The best order of 4 unequal ions in a quartic well

4 classical particles move on the x axis: 1 of kind A (charge q = 1, trap energy 0.25x⁴), 1 of kind B (charge q = 4, trap energy x⁴), 1 of kind C (charge q = 6, trap energy 1.5x⁴) and 1 of kind D (charge q = 9, trap energy 2.25x⁴). A pair at distance r adds qq′/r. Find the order in the ground state, and enclose its energy E₀.

Bounds, including the cost of other orders, are rounded outwards (lower ones down, upper ones up), and the closest rival's energy down and its slack up. Percentages come from the printed bounds.

In a fixed order each pair energy is convex in x′ − x, so it lies above its tangent at trial positions, a constant force qq′/r². The particles then decouple. With G the net force on one from the others, minimizing qx⁴/4 − Gx gives E ≥ E_trial − Σ [qx⁴/4 − Gx + ¾(G⁴/q)^(1/3)] for that whole order. Take CBAD at −1.603, −0.42, 0.355, 1.405. For each later particle, a row gives the distance, the pair energy and the force on that particle.
C₁ | 1.183, 20.2874, 17.1491 | 1.958, 3.0644, 1.565 | 3.008, 17.9521, 5.9681
B₂ | 0.775, 5.1613, 6.6597 | 1.825, 19.726, 10.8088
A₃ | 1.05, 8.5714, 8.1633
particle | G | qx³ | slack
C₁ | −24.6822 | −24.7145 | 1.1×10⁻⁵
B₂ | −0.3194 | −0.2964 | 0.00012
A₃ | 0.0614 | 0.0447 | 0.00034
D₄ | 24.9402 | 24.9615 | 4.3×10⁻⁶
The rows' pair energies sum to 41.3039 + 24.8873 + 8.5714, and the trap adds 18.7072. The minimum for CBAD is therefore in [93.4693, 93.4698].

trial for CBAD | lower | upper | gap/E₀
equal spacing 1 from −1.6, matched to the equilibrium | 70 | 95 | 27%
equilibrium rounded to 0.1 | 91.9 | 93.6 | 1.8%
equilibrium rounded to 0.01 | 93.31 | 93.48 | 0.18%
equilibrium rounded to 0.001 | 93.46931 | 93.46980 | 0.00052%

The closest rival, ACBD, taken at −2.17, −1.33, −0.09, 1.39, has the unbalanced forces 0.08, −0.288, 0.101, 0.274, so it can't go below its energy less its slack, 93.762 − 0.033 = 93.729. Certifying all 12 orders (up to reflection) at their equilibria, in interval arithmetic, took 0.01 s.
rank | order | spacings | E, at least
1 | CBAD | 1.18, 0.78, 1.05 | 93.46978
2 | ACBD | 0.84, 1.24, 1.48 | 93.761
3 | CABD | 0.83, 0.74, 1.45 | 93.799
4 | ADBC | 1.00, 1.52, 1.22 | 94.136
5 | BCAD | 1.15, 0.94, 1.09 | 94.263
6 | ABCD | 0.70, 1.19, 1.69 | 95.11
7 | ADCB | 1.01, 1.73, 1.17 | 95.18
8 | BACD | 0.68, 0.83, 1.67 | 95.31
9 | BDAC | 1.35, 1.12, 0.89 | 96.58
10 | ACDB | 0.85, 1.70, 1.36 | 96.96
11 | ABDC | 0.71, 1.41, 1.64 | 97.46
12 | BADC | 0.70, 1.03, 1.62 | 97.51
The first equilibrium's energy is at most 93.46979. So 93.46978 ≤ E₀ ≤ 93.46979, and the ground state is CBAD. Any inequivalent order costs at least 0.29 more, about 0.31% of E₀.